Branching on symmetry in a 2-RDM bound: 8 electrons in 7 orbitals of thioketene with its C1–C2–S angle at 140°

Thioketene (C₂H₂S, SMILES C=C=S, with its heavy atoms numbered from the left), with its C1–C2–S angle set to 140°. It lies in the xy plane. Bond lengths in Å: C1–C2 1.29; C2–S 1.56. We keep 8 electrons in 7 delocalized RHF/6-31G orbitals, named by their main parts, and freeze the other 22. Filled in the mean field: 1 = σ(C2–S), 2 = πz(C1–C2) + pz(S), 3 = π(C2–S), 4 = πz(C1–C2) − pz(S). Empty: 5 = π*(C2–S), 6 = πz*(C1–C2), 7 = σ*(C2–S).

H = Σ h_pq E_pq + ½ Σ (pq|rs)(E_pq E_rs − δ_qr E_ps), where E_pq = a_p†a_q + b_p†b_q, and a and b annihilate up and down electrons. Our bounds are for this finite model, defined by these rounded integrals, with h_pq = h_qp, (pq|rs) = (qp|rs) = (rs|pq) and all others zero. Repulsion integrals under 12 were replaced by their mean field. All energies are in millihartree.
h11 = −4008, h22 = −2959, h33 = −3013, h44 = −2576, h55 = −2863, h66 = −2507, h77 = −2769, h15 = −26, h17 = −158, h24 = 132, h26 = 388, h35 = −173, h37 = 24, h46 = 285, h57 = −15
(11|11) = 684, (11|22) = 430, (11|33) = 451, (11|44) = 350, (11|55) = 471, (11|66) = 412, (11|77) = 568, (22|22) = 385, (22|33) = 345, (22|44) = 337, (22|55) = 375, (22|66) = 397, (22|77) = 397, (33|33) = 410, (33|44) = 318, (33|55) = 408, (33|66) = 320, (33|77) = 419, (44|44) = 344, (44|55) = 319, (44|66) = 339, (44|77) = 345, (55|55) = 470, (55|66) = 386, (55|77) = 442, (66|66) = 479, (66|77) = 382, (77|77) = 528
(12|12) = 43, (13|13) = 53, (15|15) = 31, (16|16) = 27, (17|17) = 120, (23|23) = 14, (24|24) = 104, (25|25) = 12, (26|26) = 91, (27|27) = 18, (35|35) = 122, (37|37) = 24, (46|46) = 81, (47|47) = 16, (56|56) = 16, (57|57) = 35, (67|67) = 21
(11|17) = 73, (11|24) = −28, (11|26) = −103, (11|35) = 54, (11|37) = −12, (11|46) = −68, (22|17) = 43, (22|24) = 18, (22|26) = −53, (22|35) = 43, (22|46) = −20, (33|24) = −41, (33|26) = −46, (33|37) = −15, (33|46) = −55, (44|24) = −13, (55|13) = −23, (55|15) = −20, (55|17) = 59, (55|26) = −79, (55|35) = 71, (55|46) = −49, (66|17) = 87, (66|24) = 88, (66|26) = −49, (66|35) = 89, (66|46) = 34, (66|57) = 23, (77|15) = 14, (77|17) = 49, (77|24) = −34, (77|26) = −77, (77|35) = 26, (77|46) = −68
(12|16) = −26, (12|47) = 20, (12|67) = −26, (13|15) = 21, (13|17) = −16, (13|26) = 15, (13|35) = −26, (13|57) = 28, (15|17) = −15, (15|26) = 12, (15|35) = −27, (15|37) = 13, (16|27) = −15, (16|67) = 21, (17|24) = 61, (17|26) = −59, (17|35) = 86, (17|37) = 13, (17|57) = 22, (24|35) = 70, (24|37) = 14, (24|46) = 65, (24|57) = 25, (26|35) = −56, (26|46) = 50, (35|46) = 15, (35|57) = 19, (46|57) = 12, (47|67) = −12

We want a narrow window on the energy E of the lowest singlet. Does symmetry help more than further positivity conditions? The variational 2-RDM (two-electron reduced density matrix) lower bound, or bootstrap, is a semidefinite program. Its unknowns are the one- and two-body moments (expectation values), and it minimizes ⟨H⟩ under conditions that the true state meets. The moments that it finds, the minimizer, need not be those of any state. They can be taken real, and averaged over spin rotations and the changes of orbitals' signs that leave H unchanged. We start with the sum rules ⟨N⟩ = 8, ⟨E_pq N⟩ = 8⟨E_pq⟩ and ⟨S²⟩ = 0, and with ⟨O†O⟩ ≥ 0 for every O that removes two electrons (the P condition), adds two (Q) or moves one (G). Our plan from the start is to branch on a symmetry. In the first step we compare that with some cheap conditions, and then we set a target for the gap. At each later step we try further conditions, going on to larger ones, up to a limit, if none gains much. We shortlist them by their results, and from that list keep the cheapest that meets the target, or else the cheapest that gains at least three quarters as much as the best.

For orbital 1, say, α1 = a1†a1, β1 = b1†b1, α1′ = 1 − α1, n1 = E11, m1 = 2 − n1, S1 is its spin, and z1, s1 and d1 project on zero, single and double occupation. A configuration lists the number of electrons in each orbital. The upper bound comes from a trial state, here the lowest singlet eigenvector, at −14879.242. Its main configurations, with their weights rounded down, are 2222000 91.0%, 2202200 2.6%, 2220020 1.5%, 2121020 1.1%, 2112110 0.65%, 2022020 0.65%. Numbers are computed in floating point unless they are called proved. Proved bounds are rounded outwards. Unproved energies and gains can be off by 1 in their last digit, as we round them so that they add up. Working uses the printed numbers, an expectation value given without working uses the unrounded moments, and a 0 may be a small number rounded.

Step 1. P, Q and G give −14886.455, which leaves a gap of 7.213. We show a few of the moments, rounded, in units of 10⁻⁴. We mostly pick ones that differ a lot from the trial state's, or that a test below depends on.
moment | meaning | trial state | minimizer
n5 | electrons in π*(C2–S) | 795 | 977
m2n6 | holes in orbital 2 times electrons in πz*(C1–C2) | 641 | 784
m4n5 | holes in orbital 4 times electrons in π*(C2–S) | 50 | 309
m4n6 | holes in orbital 4 times electrons in πz*(C1–C2) | 906 | 1054
n5n6 | electrons in π*(C2–S) times electrons in πz*(C1–C2) | 158 | 422
E71² | a pair from σ(C2–S) to σ*(C2–S) | −1013 | −1230
E61E72 | electrons from σ(C2–S) to πz*(C1–C2) and from orbital 2 to σ*(C2–S) | −62 | 364
Against the trial state, the minimizer changes the terms of H that move no electrons by +10.66. Among the others, it saves most on moving a pair from σ(C2–S) to σ*(C2–S) (−2.61), then two electrons from σ(C2–S) and orbital 2 to πz*(C1–C2) and σ*(C2–S) (−2.49), then two electrons from orbital 2 and π(C2–S) to π*(C2–S) and πz*(C1–C2) (−2.07).
With K = n5 + n6 + n7 electrons excited, ⟨K(K − 1)⟩/⟨K⟩ would be 1 for double excitations alone. It is 1.09 in the trial state and 1.61 in the minimizer, whose excitations come in larger bunches.

To find the numbered tests, we scan thousands of simple inequalities at the minimizer, and pick a few that it breaks, favouring short ones with a large estimated gain. For contrast, we sometimes add one that it meets.

(1) X = α2′ + α4′ − α6 takes integer values, so X(X − 1) ≥ 0.
⟨½X(X − 1)⟩ = ⟨α6 + α2′α4′ − α2′α6 − α4′α6⟩ = 429 + 41 − 215 − 270 = −15, which is impossible. The trial state gives 3.4.

Erdahl's T1 condition is ⟨O†O + OO†⟩ ≥ 0 for any sum O of products of three annihilators. The three-body terms cancel. Braces limit O to some orbitals. Doublet or quartet limits O to that spin. We can ask that a few orbitals have a positive reduced density matrix, with only the electron numbers and spins that the other orbitals can complete. Its higher moments are new unknowns, shared with any other condition on those orbitals.
A condition's cost is its number of Lagrange multipliers: one for an equation or inequality, and r(r + 1)/2 for each spin block with r rows, which makes 3724 for P, Q and G. Its least eigenvalue is that of its matrix at the current minimizer, in the moments' units, with a row for each distinct product of operators. Its gain is the rise in the bound when we add it and solve again. A density matrix has a row for each allowed state. Higher moments are chosen to make the least eigenvalue as large as possible, even where kept conditions share them.
To search for good orbitals for a type of condition, we estimate the gains of many choices, solve with up to three of the most promising, and list the best. Other candidates may just take the orbitals of a numbered test. In all we solve with 10 conditions, and list 4.
condition | cost | least eigenvalue | gain
(1) for every choice of orbitals | 35 | – | 0.189
density matrix of {2,4,6} | 105 | −4.6 | 0.747
quartet T1 on {1,2,3,4,5,6} | 210 | −26 | 0.893
T1 on {1,3,5,7} | 220 | −36 | 0.508

Now consider symmetry. Every term of H changes the number of electrons in {2,4,6} by an even amount, so an eigenstate can be taken to have a definite parity there, which is that of the number of singly occupied orbitals.
{2,4,6} is even in the trial state, which requires four inequalities. The minimizer does worst on −s2 + s4 + s6 ≥ 0, with ⟨−s2 + s4 + s6⟩ = −183 + 138 + 76 = 31, which passes this test.

We can add the density matrix of such a set with both parities, or branch: solve once with only its even states and once with only its odd ones, and take the lower of the two bounds.
orbitals | both parities | even | odd | gain
{2,4,6} | −14885.708 | −14885.531 | −14771.476 | 0.924
As planned, we branch on {2,4,6}, which gains more than the best of the conditions above, though we put a low cap on their cost. The density matrix with both parities already gives 0.747 of that gain. Adding all of T1 instead would gain 4.141 at a cost of 6958. The odd branch is already above the trial state, so only the even one needs more work, and its gap is 6.289. We set a target of 2. From now on, a density matrix keeps only the states that can occur in that branch.

Step 2.
moment | meaning | trial state | minimizer
d7 | σ*(C2–S) doubly occupied | 33 | 61
n5n7 | electrons in π*(C2–S) times electrons in σ*(C2–S) | 88 | 210
S3·S6 | spin correlation of π(C2–S) and πz*(C1–C2) | 0 | −34
S5·S6 | spin correlation of π*(C2–S) and πz*(C1–C2) | 0 | 33
E61E72 | electrons from σ(C2–S) to πz*(C1–C2) and from orbital 2 to σ*(C2–S) | −62 | 265
⟨K(K − 1)⟩/⟨K⟩ is 1.46, against 1.09 in the trial state.

T2 is like T1, but for products of a creator followed by two annihilators. The negative eigenvalues of the whole T1 matrix, over spin orbitals, add up to −1512 in those units, with most weight on products of the orbitals 167 (6%), 137 (6%), 127 (5%) and 456 (5%). Those of T2 add up to −8101, led by 5†37 (2%), 5†17 (2%), 3†35 (2%) and 4†17 (2%).

(2) This tests the amplitude for moving two electrons from σ(C2–S) and π*(C2–S) to π(C2–S) and σ*(C2–S) with the T2 operators u = b7†a5a7, v = b5†a1a7 and w = b1†a3a7, writing (u,v) for ⟨u†v + vu†⟩.
(u,u) = ⟨α5α7β7′ + α5′α7′β7⟩ = ⟨β7 + α5α7 − α5β7 − α7β7⟩ = 105 + 41 − 64 − 61 = 21
(v,v) = ⟨α1β5′α7 + α1′β5α7′⟩ = ⟨α7 + α1′β5 − α1′α7 − β5α7⟩ = 105 + 62 − 97 − 64 = 6
(w,w) = ⟨β1′α3α7 + β1α3′α7′⟩ = ⟨α3′ − β1′α3′ + β1′α7 − α3′α7⟩ = 425 − 59 + 59 − 43 = 382
(u,v) = ⟨−a5†b5†b7a1⟩ = −18
(u,w) = ⟨−a3†b7†b1a5⟩ = −94
(v,w) = ⟨−a3†b5†b1a1⟩ = 9
For O = 4u + 3v + w, (O,O) = 16(21) + 9(6) + 382 + 24(−18) + 8(−94) + 6(9) = −358, which is impossible. The trial state gives 264.

Three sets in braces give the orbitals for each of O's three factors.
We solve with 34 conditions, and list 12. From a long list like this one we also drop some at random, but never the best of all.
condition | cost | least eigenvalue | gain
(2) with any coefficients | 6 | −13 | 0.104
T1 on {1,7}{3,5}{1,3,5} | 115 | −30 | 0.290
quartet T1 on {1,2,3,4,5,6} | 210 | −14 | 0.284
T2 on {1,5,7}†{7}{1,3,5} | 216 | −16 | 0.182
T1 on {1,3,5,7} | 220 | −33 | 0.483
density matrix of {1,3,5,7} | 462 | −3.1 | 1.573
T2 on {3,5,7}†{1,7}{1,3,5} | 681 | −33 | 0.708
T1 on {1,3,5,6,7} | 875 | −37 | 0.866
T1 on {3,7}{1,6,7}{1,2,3,5,6} | 925 | −34 | 0.771
doublet T1 on {1,3}{1,2,5,6}{2,3,5,7} | 990 | −24 | 0.731
T2 on {1,3,5,7}†{1,3,7}{1,3,5,7} | 2130 | −54 | 1.140
quartet T2 on {1,2,3,4,5,6,7}†{1,5,6,7}{3,5,6,7} | 2485 | −43 | 1.949
We keep the density matrix of {1,3,5,7}, and the gap falls to 4.716.

Step 3.
moment | meaning | trial state | minimizer
z2 | orbital 2 empty | 75 | 94
z4 | orbital 4 empty | 160 | 181
S3·S6 | spin correlation of π(C2–S) and πz*(C1–C2) | 0 | −38
S5·S6 | spin correlation of π*(C2–S) and πz*(C1–C2) | 0 | 39
E61E72 | electrons from σ(C2–S) to πz*(C1–C2) and from orbital 2 to σ*(C2–S) | −62 | 297
⟨K(K − 1)⟩/⟨K⟩ is 1.34, against 1.09 in the trial state.

The negative eigenvalues of T1 add up to −907, led by 456 (8%), 167 (7%), 346 (7%) and 256 (6%). Those of T2 add up to −5041, led by 4†17 (3%), 3†26 (2%), 6†56 (2%) and 6†36 (2%).

(3) This tests the amplitude for moving two electrons from σ(C2–S) and πz*(C1–C2) to orbital 2 and σ*(C2–S) with the T2 operators u = b2†a2a6, v = b4†a4a6, w = b1†a2a7 and x = b5†a5a6.
(u,u) = ⟨α2β2′α6 + α2′β2α6′⟩ = ⟨α2′ − α2′β2′ − α2′α6 + β2′α6⟩ = 207 − 94 − 195 + 147 = 65
(v,v) = ⟨α4β4′α6 + α4′β4α6′⟩ = ⟨α4′ − α4′β4′ − α4′α6 + β4′α6⟩ = 258 − 181 − 254 + 242 = 65
(w,w) = ⟨β1′α2α7 + β1α2′α7′⟩ = ⟨α2′ − β1′α2′ + β1′α7 − α2′α7⟩ = 207 − 27 + 46 − 20 = 206
(x,x) = ⟨α5β5′α6 + α5′β5α6′⟩ = ⟨β5 − α5β5 + α5α6 − β5α6⟩ = 443 − 344 + 86 − 60 = 125
(u,v) = ⟨−a2†b4†b2a4⟩ = −65
(u,w) = ⟨−a7†b2†b1a6⟩ = −37
(u,x) = ⟨−a2†b5†b2a5⟩ = −10
(v,w) = 0
(v,x) = ⟨−a4†b5†b4a5⟩ = −16
(w,x) = 0
For O = 7u + 7v + w + x, (O,O) = 49(65) + 49(65) + 206 + 125 + 98(−65) + 14(−37) + 14(−10) + 14(0) + 14(−16) + 2(0) = −551, which is impossible. The trial state gives 202.

(4) The spin of πz*(C1–C2) can't pair fully with orbital 2 and π(C2–S) at once. They have spin j ≤ 1, and its product with a spin ½ is at least −(j + 1)/2. So S6·(S2 + S3) ≥ −s6.
⟨s6 + S2·S6 + S3·S6⟩ = 122 + (−72) + (−38) = 12, so it holds. The trial state gives 51.

T2′ extends T2 by letting each of its two squares add its own single annihilators, on any of the same orbitals, to O.
We solve with 15 conditions, and list 8.
condition | cost | least eigenvalue | gain
(3) with any coefficients | 10 | −5.9 | 0.156
doublet T2 on {1,3,5,6}†{1,6}{2,4} | 528 | −20 | 0.188
T1 on {1,2,4,6,7} | 875 | −12 | 0.369
density matrices of {1,2,4,6} and {1,4,6,7} | 1120 | −1.4 | 1.082
T2′ on {1,2,4,6}†{1,2,6}{2,4,6} | 2380 | −20 | 0.319
quartet T2 on {1,2,3,4,5,6,7}†{1,5,6,7}{3,5,6,7} | 2485 | −21 | 0.765
T1 on {1,2,3,4,6,7} | 2695 | −19 | 0.913
T2′ on {1,2,4,6}†{1,2,6,7}{2,4,6,7} | 6073 | −30 | 1.051
We keep the density matrices of {1,2,4,6} and {1,4,6,7}, and the gap falls to 3.634.

Step 4.
moment | meaning | trial state | minimizer
S2·S5 | spin correlation of orbital 2 and π*(C2–S) | 1 | −35
S3·S6 | spin correlation of π(C2–S) and πz*(C1–C2) | 0 | −45
S5·S6 | spin correlation of π*(C2–S) and πz*(C1–C2) | 0 | 48
E51E73 | electrons from σ(C2–S) to π*(C2–S) and from π(C2–S) to σ*(C2–S) | 316 | 227
E52E63 | electrons from orbital 2 to π*(C2–S) and from π(C2–S) to πz*(C1–C2) | −781 | −1263
Against the trial state, the minimizer changes the terms of H that move no electrons by +7.24. Among the others, it saves most on moving two electrons from orbital 2 and π(C2–S) to π*(C2–S) and πz*(C1–C2) (−1.79), then two electrons from σ(C2–S) and π(C2–S) to π*(C2–S) and σ*(C2–S) (−1.02), then a pair from σ(C2–S) to σ*(C2–S) (−0.92).
⟨K(K − 1)⟩/⟨K⟩ is 1.29, against 1.09 in the trial state.

The negative eigenvalues of T1 add up to −674, led by 256 (10%), 456 (8%), 167 (7%) and 346 (6%). Those of T2 add up to −3809, led by 6†56 (3%), 6†35 (3%), 6†36 (3%) and 5†35 (3%).

(5) This tests the amplitude for moving two electrons from orbital 2 and π*(C2–S) to π(C2–S) and πz*(C1–C2) with the T2 operators u = b6†a3a6, v = b5†a3a5, w = b6†a2a5 and x = b4†a5a6.
(u,u) = ⟨α3α6β6′ + α3′α6′β6⟩ = ⟨α6 − α3′α6 + α3′β6 − α6β6⟩ = 35
(v,v) = ⟨α3α5β5′ + α3′α5′β5⟩ = ⟨α5 − α3′α5 + α3′β5 − α5β5⟩ = 11
(w,w) = ⟨α2α5β6′ + α2′α5′β6⟩ = ⟨α5 − α2′α5 + α2′β6 − α5β6⟩ = 462
(x,x) = ⟨β4′α5α6 + β4α5′α6′⟩ = ⟨1 − β4′ − α5 − α6 + β4′α5 + β4′α6 + α5α6⟩ = 9213
(u,v) = ⟨−a5†b6†b5a6⟩ = 32
(u,w) = ⟨a3†a6†a5a2⟩ = 104
(u,x) = ⟨−a5†b6†b4a3⟩ = 228
(v,w) = ⟨−a3†b6†b5a2⟩ = 32
(v,x) = ⟨a6†b5†b4a3⟩ = −19
(w,x) = ⟨a6†b6†b4a2⟩ = −775
For O = 19u − 13v − 5w − x, (O,O) = 361(35) + 169(11) + 25(462) + 9213 − 494(32) − 190(104) − 38(228) + 130(32) + 26(−19) + 10(−775) = −13059, which is impossible. The trial state gives 8201. Mixing in 13059/21260 ≈ 61% of the trial state would repair it, so alone it can close at most that much of the gap.

We solve with 9 conditions, and list 6.
condition | cost | least eigenvalue | gain
(5) alone | 1 | – | 0.036
T2 on {4,5,6}†{5,6}{2,3,5} | 681 | −25 | 0.037
T2′ on {2,4,6}†{3,5}{2,4,6} | 1252 | −46 | 0.083
quartet T2 on {1,2,3,4,5,6,7}†{1,3,5,6,7}{2,3,5,6,7} | 5565 | −33 | 0.807
T2′ on {1,2,4,6}†{1,2,6,7}{2,4,6,7} | 6073 | −15 | 0.433
doublet T1 | 6328 | −49 | 1.194
We keep doublet T1, and the gap falls to 2.440.

Step 5.
moment | meaning | trial state | minimizer
m3 | holes in π(C2–S) | 779 | 826
m4 | holes in orbital 4 | 467 | 505
n5 | electrons in π*(C2–S) | 795 | 850
E53² | a pair from π(C2–S) to π*(C2–S) | −3256 | −3340
E52E63 | electrons from orbital 2 to π*(C2–S) and from π(C2–S) to πz*(C1–C2) | −781 | −900

The negative eigenvalues of T1 add up to −24, led by 456 (20%), 256 (19%), 356 (17%) and 167 (11%). Those of T2 add up to −602, led by 3†35 (3%), 5†35 (2%), 3†15 (2%) and 5†37 (2%).

We solve with 13 conditions, and list 10.
condition | cost | least eigenvalue | gain
quartet T2 on {1,2,3,4,5,6,7}†{1,3,5,6,7}{2,3,5,6,7} | 5565 | −2.8 | 0.107
quartet T2 on {1,2,4,6,7}†{1,3,4,5,6,7}{2,3,4,5,6,7} | 5565 | −4.4 | 0.130
doublet T2 on {2,4,6,7}†{1,3,7}{1,2,3,4,5,7} | 5886 | −2.9 | 0.017
T2′ on {1,2,3,4,6,7}†{2,4,6}{2,4,6,7} | 5919 | −8.1 | 0.060
all of T1 | 6958 | −3.4 | 0.071
quartet T2 on {1,2,3,5,6,7}†{1,3,4,5,6,7}{2,3,4,5,6,7} | 8001 | −3.5 | 0.157
T2 on {1,2,3,4,6,7}†{1,2,4,6,7}{1,2,4,6,7} | 13155 | −5.1 | 0.092
T2′ on {1,2,3,5,6,7}†{1,2,3,6,7}{1,3,5,6,7} | 27531 | −12 | 0.615
T2′ on {1,2,3,5,6,7} | 30201 | −14 | 0.706
T2 on {1,2,3,4,5,6,7}†{1,2,3,6,7}{1,2,3,5,6,7} | 35700 | −6.9 | 0.383
The last addition has cut the gain of quartet T2 on {1,2,3,4,5,6,7}†{1,3,5,6,7}{2,3,5,6,7} from 0.807 to 0.107. We keep T2′ on {1,2,3,5,6,7}†{1,2,3,6,7}{1,3,5,6,7}, and the gap falls to 1.825.

That meets the target. Without branching, the same additions and the density matrix of {2,4,6} with both parities would leave 1.914. For comparison, the even branch would leave 2.959 with all of T1 at a cost of 6958, or 0.292 with all of T2′ at a cost of 74781.

For the conditions that we kept, the Lagrange multipliers write H as a constant plus terms with nonnegative expectation values (a sum-of-squares certificate, too long to print). Rounding them and the trial state, checking in exact arithmetic and rounding the result outwards proves that the odd branch is at least −14771.477, and that −14881.067 ≤ E ≤ −14879.242.
Evaluating the certificate in the trial state shows where the remaining gap is, rounded so as to add up: 0.034 in P, 0.110 in Q, 0.788 in G, 0.045 in the density matrix of {1,3,5,7}, 0.093 in the density matrices of {1,2,4,6} and {1,4,6,7}, 0.333 in doublet T1 and 0.422 in T2′ on {1,2,3,5,6,7}†{1,2,3,6,7}{1,3,5,6,7}. The other condition has under 0.001.